A ferromagnet with one antiferromagnetic bond on a graph of six sites and eleven bonds

For spins ½, Dᵢⱼ = 1/4 − Sᵢ·Sⱼ projects a pair on its singlet. Up to which K is the polarized state, of energy 0, a ground state?
  (a) H = 3D₁₂ + 3D₁₃ + 2D₂₄ + 2D₂₅ + 2D₂₆ + 2D₃₄ + 2D₃₅ + 2D₃₆ + 3D₄₆ + 3D₅₆ − K·D₄₅
  (b) H = D₁₂ + D₁₃ + D₂₄ + D₂₅ + D₂₆ + D₃₄ + D₃₅ + D₃₆ + D₄₅ + D₄₆ − K·D₅₆
  (c) H = 3D₁₂ + D₂₄ + 3D₂₅ + 4D₂₆ + D₃₄ + 4D₃₅ + 3D₃₆ + D₄₅ + D₄₆ + D₅₆ − K·D₁₃
  (d) H = D₁₂ + D₁₃ + D₂₄ + D₂₅ + D₂₆ + D₃₄ + D₃₅ + D₃₆ + 2D₄₅ + 2D₄₆ − K·D₅₆

Bounds are rounded outwards (lower ones down, upper ones up).

(a) By the octopus inequality of Caputo, Liggett and Richthammer, a star of positive couplings obeys Σᵢ JᵢDₖᵢ ≥ Σ JᵢJⱼDᵢⱼ/ΣJ, summed over the pairs of its ends, just as a star of conductances equals a mesh. Remove sites 1, 2, 3 and 6 in turn:
  3D₁₂ + 3D₁₃ ≥ (3/2)D₂₃
  (3/2)D₂₃ + 2D₂₄ + 2D₂₅ + 2D₂₆ ≥ (2/5)D₃₄ + (2/5)D₃₅ + (2/5)D₃₆ + (8/15)D₄₅ + (8/15)D₄₆ + (8/15)D₅₆, making (12/5)D₃₄, (12/5)D₃₅, (12/5)D₃₆, (53/15)D₄₆ and (53/15)D₅₆
  (12/5)D₃₄ + (12/5)D₃₅ + (12/5)D₃₆ ≥ (4/5)D₄₅ + (4/5)D₄₆ + (4/5)D₅₆, making (4/3)D₄₅, (13/3)D₄₆ and (13/3)D₅₆
  (13/3)D₄₆ + (13/3)D₅₆ ≥ (13/6)D₄₅, making (7/2)D₄₅
So H ≥ (7/2 − K)D₄₅, whatever the number of flipped spins.

One flipped spin with amplitudes cᵢ has 2⟨ψ|Dᵢⱼ|ψ⟩ = (cᵢ − cⱼ)². Take the network's voltages, in reverse order: c₄ = 2, c₅ = 0,
  c₆ = (c₄ + c₅)/2 = 1
  c₃ = (c₄ + c₅ + c₆)/3 = 1
  c₂ = (4c₄ + 4c₅ + 4c₆ + 3c₃)/15 = 1
  c₁ = (c₂ + c₃)/2 = 1
Then 2⟨ψ|H|ψ⟩ = 2·1² + 2·1² + 2·1² + 2·1² + 3·1² + 3·1² − 2²K = 14 − 4K. The threshold is exactly K = 7/2 = 3.5.

Subtracting the mean of c leaves this unchanged, and makes the squared norm 8 − 6²/6 = 2. At K = 4, then, the ground-state energy is at least 7/2 − 4 = −1/2 = −0.5 and at most (14 − 16)/(2·2) = −1/2 = −0.5. Numerically (uncertified) it is −0.500.

(b) Remove sites 1, 2, 3 and 4 in turn:
  D₁₂ + D₁₃ ≥ (1/2)D₂₃
  (1/2)D₂₃ + D₂₄ + D₂₅ + D₂₆ ≥ (1/7)D₃₄ + (1/7)D₃₅ + (1/7)D₃₆ + (2/7)D₄₅ + (2/7)D₄₆ + (2/7)D₅₆, making (8/7)D₃₄, (8/7)D₃₅, (8/7)D₃₆, (9/7)D₄₅ and (9/7)D₄₆
  (8/7)D₃₄ + (8/7)D₃₅ + (8/7)D₃₆ ≥ (8/21)D₄₅ + (8/21)D₄₆ + (8/21)D₅₆, making (5/3)D₄₅, (5/3)D₄₆ and (2/3)D₅₆
  (5/3)D₄₅ + (5/3)D₄₆ ≥ (5/6)D₅₆, making (3/2)D₅₆
So H ≥ (3/2 − K)D₅₆.

The voltages are c₅ = 2, c₆ = 0,
  c₄ = (c₅ + c₆)/2 = 1
  c₃ = (c₄ + c₅ + c₆)/3 = 1
  c₂ = (2c₄ + 2c₅ + 2c₆ + c₃)/7 = 1
  c₁ = (c₂ + c₃)/2 = 1
Then 2⟨ψ|H|ψ⟩ = 1² + 1² + 1² + 1² + 1² + 1² − 2²K = 6 − 4K. The threshold is exactly K = 3/2 = 1.5.

The squared norm becomes 8 − 6²/6 = 2. At K = 2, then, the ground-state energy is at least 3/2 − 2 = −1/2 = −0.5 and at most (6 − 8)/(2·2) = −1/2 = −0.5. Numerically it is −0.500.

(c) Remove sites 2, 4, 5 and 6 in turn:
  3D₁₂ + D₂₄ + 3D₂₅ + 4D₂₆ ≥ (3/11)D₁₄ + (9/11)D₁₅ + (12/11)D₁₆ + (3/11)D₄₅ + (4/11)D₄₆ + (12/11)D₅₆, making (14/11)D₄₅, (15/11)D₄₆ and (23/11)D₅₆
  (3/11)D₁₄ + D₃₄ + (14/11)D₄₅ + (15/11)D₄₆ ≥ (3/43)D₁₃ + (42/473)D₁₅ + (45/473)D₁₆ + (14/43)D₃₅ + (15/43)D₃₆ + (210/473)D₅₆, making (39/43)D₁₅, (51/43)D₁₆, (186/43)D₃₅, (144/43)D₃₆ and (109/43)D₅₆
  (39/43)D₁₅ + (186/43)D₃₅ + (109/43)D₅₆ ≥ (3627/7181)D₁₃ + (4251/14362)D₁₆ + (10137/7181)D₃₆, making (96/167)D₁₃, (495/334)D₁₆ and (795/167)D₃₆
  (495/334)D₁₆ + (795/167)D₃₆ ≥ (26235/23213)D₁₃, making (237/139)D₁₃
So H ≥ (237/139 − K)D₁₃.

The voltages are c₁ = 139, c₃ = 0,
  c₆ = (106c₃ + 33c₁)/139 = 33
  c₅ = (186c₃ + 109c₆ + 39c₁)/334 = 27
  c₄ = (11c₃ + 14c₅ + 15c₆ + 3c₁)/43 = 30
  c₂ = (3c₁ + c₄ + 3c₅ + 4c₆)/11 = 60
Then 2⟨ψ|H|ψ⟩ = 3·79² + 30² + 3·33² + 4·27² + 30² + 4·27² + 3·33² + 3² + 3² + 6² − 139²K = 32943 − 19321K. The threshold is exactly K = 237/139 ≈ 1.7050.

The squared norm becomes 25639 − 289²/6 = 70313/6. At K = 2, then, the ground-state energy is at least 237/139 − 2 = −41/139 ≥ −0.2950 and at most (32943 − 38642)/(2·(70313/6)) ≤ −0.2431. Numerically it is −0.246.

(d) Remove sites 1, 2, 3 and 4 in turn:
  D₁₂ + D₁₃ ≥ (1/2)D₂₃
  (1/2)D₂₃ + D₂₄ + D₂₅ + D₂₆ ≥ (1/7)D₃₄ + (1/7)D₃₅ + (1/7)D₃₆ + (2/7)D₄₅ + (2/7)D₄₆ + (2/7)D₅₆, making (8/7)D₃₄, (8/7)D₃₅, (8/7)D₃₆, (16/7)D₄₅ and (16/7)D₄₆
  (8/7)D₃₄ + (8/7)D₃₅ + (8/7)D₃₆ ≥ (8/21)D₄₅ + (8/21)D₄₆ + (8/21)D₅₆, making (8/3)D₄₅, (8/3)D₄₆ and (2/3)D₅₆
  (8/3)D₄₅ + (8/3)D₄₆ ≥ (4/3)D₅₆, making 2D₅₆
So H ≥ (2 − K)D₅₆.

The voltages are c₅ = 2, c₆ = 0,
  c₄ = (c₅ + c₆)/2 = 1
  c₃ = (c₄ + c₅ + c₆)/3 = 1
  c₂ = (2c₄ + 2c₅ + 2c₆ + c₃)/7 = 1
  c₁ = (c₂ + c₃)/2 = 1
Then 2⟨ψ|H|ψ⟩ = 1² + 1² + 1² + 1² + 2·1² + 2·1² − 2²K = 8 − 4K. The threshold is exactly K = 2.

The squared norm becomes 8 − 6²/6 = 2. At K = 3, then, the ground-state energy is at least 2 − 3 = −1 and at most (8 − 12)/(2·2) = −1. Numerically it is −1.000.